Quantum Max Cut on a graph with 6 vertices and 10 edges, with weights

On 6 qubits, hᵢⱼ = (1 − SWAPᵢⱼ)/2 projects on a singlet. Bound the top eigenvalue λ of Σ w hᵢⱼ over the 10 edges:
w = 3 on 2–3, 2–5, 3–4, 3–6, 4–5, 5–6
w = 1 on 1–2, 2–4, 2–6, 4–6

Bounds are rounded outwards (lower ones down, upper ones up). Percentages come from the printed bounds, and the share of λ that the matching achieves is rounded down.

Any state's score bounds λ from below. A maximum cut, {1,3,5} | {2,4,6}, misses 2–4, 2–6, 4–6, and scores 19/2 as a product state. Singlets on the matching 1–2, 3–6, 4–5 leave 1/4 on the other edges, and score 7 + 15/4 = 10.75.

From above, a star of d edges has Σh ≤ (d+1)/2, so the positive parts of 2⟨h⟩ − 1 form a fractional matching. Its dual, yᵢ + yⱼ ≥ w with y = 2 on {3,5} and 1 on {2,4,6} (0 elsewhere), gives λ ≤ (22 + 7)/2 = 14.5.

Squares of Hermitian operators are nonnegative, and expand by h² = h and {hᵢⱼ, hᵢₖ} = (hᵢⱼ + hᵢₖ − hⱼₖ)/2. Images are under the 4 symmetries generated by (4 6) and (3 5).
  (5 − 3h₁₂ − 2(h₂₃ + h₂₅))² = 25 − 15h₁₂ − 11(h₂₃ + h₂₅) − 3(h₁₃ + h₁₅) − 2h₃₅, weight 63
  (9 − 3h₂₃ − 5(h₃₄ + h₃₆))² = 81 − 30h₂₃ − 45(h₃₄ + h₃₆) − 7.5(h₂₄ + h₂₆) − 12.5h₄₆, weight 31, 2 images
  (9 − 4h₂₃ − 5(h₃₄ + h₃₆))² = 81 − 36h₂₃ − 42.5(h₃₄ + h₃₆) − 10(h₂₄ + h₂₆) − 12.5h₄₆, weight 35, 2 images
The weighted sum is ≥ 0, with constant 63×25 + 2×31×81 + 2×35×81 = 12267. Dropping non-edges, each coefficient of −h should reach 961w:
  1–2: 63×15 = 945, short by 16
  2–3, 2–5: 63×11 + 31×30 + 35×36 = 2883
  2–4, 2–6: 2×31×7.5 + 2×35×10 = 1165
  3–4, 3–6, 4–5, 5–6: 31×45 + 35×42.5 = 2882.5, short by 0.5 each
  4–6: 2×31×12.5 + 2×35×12.5 = 1650
Since h ≤ 1, λ ≤ (12267 + 18)/961 < 12.7836.

Diagonalization certifies 12.73205 ≤ λ ≤ 12.73206. Measured from the lower end, the stars are 14% off and these squares 0.40%. At level k of a hierarchy, a semidefinite program finds the best sum of squares of degree-k polynomials in Paulis or swaps:
  Pauli level 1 (8 moments): λ ≤ 17.5001, 37% off
  swap level 1 (25 moments): λ ≤ 12.7338, 0.014% off
  Pauli level 2 (25 moments): λ ≤ 12.73206, <0.001% off
  swap level 2 (31 moments, 0.1 s): λ ≤ 12.73206, <0.001% off

Total spin 3 scores 0. For each lower total spin S, the top eigenvalue, and its bound from swap level 1 with ⟨hS²⟩ = S(S+1)⟨h⟩ imposed:
  S = 2, irrep [5,1], dimension 6 − 1 = 5: x/2 ≈ 7.582, where x³ − 26x² + 175x − 162 = 0; bound 7.583
  S = 1, irrep [4,2], dimension 15 − 6 = 9: x/2 ≈ 12.140, where x⁴ − 68x³ + 1675x² − 17616x + 66060 = 0; bound 12.141
  S = 0, irrep [3,3], dimension 20 − 15 = 5: x/2 ≈ 12.732, where x² − 44x + 472 = 0; bound 12.733
Only S = 0 has a bound reaching λ.

By the printed squares alone, the matching achieves 10.75/12.7836 ≥ 84.0% of λ.